A particle in a convex heptagon

The vertices are A(0, 0), B(6, 0), C(9, 1), D(6, 6), E(4, 6), F(2, 5) and G(1, 4). Bound the lowest eigenvalue λ of the continuum −∇² with hard walls.

Bounds are rounded outwards (lower ones down, upper ones up), and mean energies are rounded up. Gaps and errors come from the printed bounds.

Each side has a linear function d that vanishes on it, and a point's distance from it is d/|∇d|.

side | function | length | value at (4, 3) | length/distance
AB | d₁ = y | 6 | 3 | 2
BC | d₂ = 3y + 6 − x | √10 | 11 | 10/11
CD | d₃ = 48 − 5x − 3y | √34 | 19 | 34/19
DE | d₄ = 6 − y | 2 | 3 | 2/3
EF | d₅ = x + 8 − 2y | √5 | 6 | 5/6
FG | d₆ = x + 3 − y | √2 | 4 | 1/2
GA | d₇ = 4x − y | √17 | 13 | 17/13

The area is S = 38.5, the perimeter P = 24.767, and the last column adds up to Q = 8.0063. As 13d₁ + d₃ + 5d₅ = 88, the inradius is R ≤ 88/(13 + √34 + 5√5) ≤ 2.933. With j = 2.4048255… the first zero of J₀, the classical inequalities for convex regions give:

name | inequality | bound
Hersch | λ ≥ (π/2R)² | 0.2868
Makai | λ ≥ (πP/4S)² | 0.2552
Faber–Krahn | λ ≥ πj²/S | 0.4719
Pólya–Szegő | λ ≤ j²Q/2S | 0.6014
Pólya | λ ≤ (πP/2S)² | 1.022

Next, |∇ψ|² = (∂yψ)² + (∂xψ)². The longest chords in these directions are 6×(0, 1) (between E and (4, 0)) and (35/4)×(1, 0) (between C and (1/4, 1)). On a chord t×v, the squared derivative along v costs at least π²/t², so λ ≥ π²(1/36 + 16/1225) ≥ 0.4030.

Barta's bound is the infimum of −∇²φ/φ for a positive φ. With φ = d₁ d₃ d₅^0.6 d₆^0.1 d₇^0.7 that ratio is

1.2/d₅² + 0.18/d₆² + 3.57/d₇² + 6/(d₁d₃) + 2.4/(d₁d₅) + 0.2/(d₁d₆) + 1.4/(d₁d₇) − 1.2/(d₃d₅) + 0.4/(d₃d₆) + 23.8/(d₃d₇) − 0.36/(d₅d₆) − 5.04/(d₅d₇) − 0.7/(d₆d₇).

Exact Bernstein coefficients on 19 triangles show it to be at least 0.351. At (4, 3.3), where d = (3.3, 11.9, 18.1, 2.7, 5.4, 3.7, 12.7), it is 0.3522. This bound is below Faber–Krahn's.

Crouzeix–Raviart elements prove λ₂ ≥ 1.14, so Temple's bound is mean − variance/(1.14 − mean). The trial states are d₁d₂d₃d₄d₅d₆d₇ times a polynomial. The mean energy and variance below belong to the polynomial that is best for Temple, and Rayleigh's upper bound has its own.

degree | terms | mean | variance | Temple | Rayleigh | gap/Rayleigh | time
0 | 1 | 0.7093 | 0.415 | no bound | 0.7093 | – | 10 ms
1 | 3 | 0.6379 | 0.27685 | 0.0865 | 0.6370 | 86% | 10 ms
2 | 6 | 0.5932 | 0.20582 | 0.2167 | 0.5761 | 62% | 10 ms
4 | 15 | 0.5769 | 0.1728 | 0.2700 | 0.5457 | 51% | 20 ms
6 | 28 | 0.57145 | 0.15105 | 0.3057 | 0.5341 | 43% | 40 ms
8 | 45 | 0.56717 | 0.13363 | 0.3338 | 0.5293 | 37% | 80 ms

Lehmann–Goerisch with 996 quintic finite-element functions gives 0.5253244 ≤ λ ≤ 0.5253247. Measured from the latter, Temple's error at degree 8 is about 48 times Rayleigh's. At F, with 161.6°, ψ grows as r^1.11, but these polynomials as r².